⁵⁰Cr in the d3/2–f7/2 shell model with a Gaussian force, spin 5

⁵⁰Cr is modelled as eight protons and ten neutrons outside an inert ³²S core, in the finite basis of the orbits 0d3/2 and 0f7/2 at ε = 0 and 2.9 MeV. They interact only through the force v exp(−r₁₂²/(0.8 b)²), for oscillator orbitals of length b, with v = −48, −32, 16 and 80 MeV in triplet-even, singlet-even, triplet-odd and singlet-odd states. Bound E, the lowest of the 380 levels with spin I = 5 and either parity.

Bounds are rounded outwards (lower ones down, upper ones up). Gaps come from the printed numbers.

Diagonal elements of the interaction V, in MeV:
d3/2–d3/2, J = 0…3: −0.90, −0.33, −0.14, −1.68
d3/2–f7/2, J = 2…5: −2.42, −1.13, −0.31, −1.64 (T = 0) and 0.52, 0.05, 0.17, −0.90 (T = 1)
f7/2–f7/2, J = 0…7: −1.26, 0.46, −0.26, −0.19, −0.09, −0.57, −0.02, −1.86
Between J = 0 pairs in d3/2, f7/2, V ≈ [−0.90, −1.48; −1.48, −1.26].

Average over all determinants of protons (d3/2)⁴ (f7/2)⁴, neutrons (d3/2)⁴ (f7/2)⁶. Pair counts times means of the unrounded V, isospin 0 then 1, are 10·(−1.2730) + 18·(−0.2658) for d3/2–d3/2, 20·(−1.2756) + 60·(−0.1717) for d3/2–f7/2 and 13.5·(−0.9467) + 31.5·(−0.1308) for f7/2–f7/2. With Σε = 29, this centroid, taken without regard to spin, is −41.23.

H is the sum over 153 pairs of V + (ε₁ + ε₂)/17, whose lowest eigenvalues, with their (J, T), are at least −2.385 (0⁺, 1), −2.245 (2⁻, 0), −2.009 (1⁺, 0), −1.927 (3⁺, 0), −1.517 (7⁺, 0), −1.471 (5⁻, 0) and −0.961 (3⁻, 0). So E ≥ 153·(−2.385) ≥ −364.91. By Yang's bound one pair state holds at most 18·8/(2·24) = 3 pairs, so filling the multiplets gives E ≥ 9·(−2.385) + 15·(−2.245) + 9·(−2.009) + 21·(−1.927) + 45·(−1.517) + 33·(−1.471) + 21·(−0.961) ≥ −250.68.

Minimizing ⟨H⟩ over two-body density matrices that obey necessary conditions gives a lower bound. Coupled to good angular momentum, the matrix has 24 entries, with ⟨I²⟩ = 30 (which fixes the spin only on average) and ⟨T²⟩ ≥ 2. D, Q and G require ⟨O†O⟩ ≥ 0 for O = aa, a†a† and a†a, and T1 and T2 require ⟨O†O + OO†⟩ ≥ 0 for a†a†a† and a†a†a, in blocks labelled by the rank, parity and isospin of O. Where a row's optimum clearly violates a block not yet imposed, one is named. The last row gives up isospin averaging, to fix exactly Z = 8 valence protons.
conditions | blocks, largest size | E ≥ | gap | violated eigenvalue | time
D | 16, 2 | −290.25 | 9665% | G(1⁺, 0): −16 | 10 ms
DQ | 32, 2 | −60.06 | 638% | G(1⁺, 0): −0.44 | 20 ms
DG | 40, 2 | −50.14 | 249% | Q(5⁺, 0): −0.22 | 30 ms
DQG | 56, 2 | −48.52 | 186% | T2(5/2⁻, 1/2): −0.11 | 50 ms
+T1 | 89, 7 | −48.52 | 186% | T2(5/2⁻, 1/2): −0.11 | 0.1 s
+T2 | 128, 20 | −46.32 | 99.6% | – | 0.2 s
+sharp Z | 142, 40 | −45.84 | 81% | – | 1 s
From above, diagonalization in the better parity sector (793 states, 0.5 s) gives −43.78. So −45.84 ≤ E ≤ −43.78 MeV, with the lower bound from the +sharp Z row, whose own certificate isn't printed. Gaps to that upper bound are shares of 2.55 MeV, the trial state's gain below the centroid.

In the trial state, the DQG certificate's squares make up its gap of 4.74 MeV (G 84%, Q 16%). Of its 24 G blocks, these matter most. Listed, from unrounded values, are the lowest eigenvalue at the DQ optimum, the MeV lost if the block is dropped, its squares' value in the trial state, and the main transitions in its leading square.
block | eigenvalue | loss | value | transitions
(5⁺, 0) | −0.42 | 0.62 | 0.55 | 100% f7/2→f7/2
(3⁺, 0) | −0.44 | 0.52 | 0.63 | 86% f7/2→f7/2, 14% d3/2→d3/2
(1⁺, 1) | −0.38 | 0.46 | 1.20 | 52% d3/2→d3/2, 48% f7/2→f7/2
(1⁺, 0) | −0.44 | 0.21 | 0.04 | 100% d3/2→d3/2
(5⁻, 0) | −0.42 | 0.14 | 0.26 | 82% f7/2→d3/2, 18% d3/2→f7/2
(7⁺, 0) | −0.40 | 0.11 | 0.69 | 100% f7/2→f7/2
(2⁻, 1) | −0.02 | 0.094 | 0.53 | 89% f7/2→d3/2, 11% d3/2→f7/2
(0⁺, 1) | 0.02 | 0.055 | 0.04 | 97% d3/2→d3/2

The orbits' occupations (uncertified), and the number of pairs in the fullest J = 0 isotriplet:
optimum | d3/2 | f7/2 | pairs
DQ | 7.11 | 10.89 | 9.44
DQG | 7.54 | 10.46 | 3.86
+T1 | 7.54 | 10.46 | 3.86
+T2 | 7.69 | 10.31 | 3.29
diagonalization | 7.87 | 10.13 | 2.96

The lowest level of each of these spins, with the same H, has these two lower bounds and upper bound:
I | DQG | +T2, proton number fixed exactly | E ≤
0 | −48.49 | −46.01 | −45.79
1 | −48.49 | −46.00 | −43.01
2 | −48.50 | −45.98 | −44.90
3 | −48.51 | −45.95 | −43.29
4 | −48.52 | −45.90 | −44.44
5 | −48.52 | −45.84 | −43.78
6 | −48.50 | −45.75 | −44.39
These figures can't order I = 1, 2, 3, 4 or 5 against I = 0. Above the I = 0 level, I = 6 lies at 0.04 to 1.62 MeV. A mixture of the I = 0 and 6 trial states has the same ⟨I²⟩ as I = 5 and an energy of at most −44.79, so no further positivity condition could lift that spin's bound above that energy.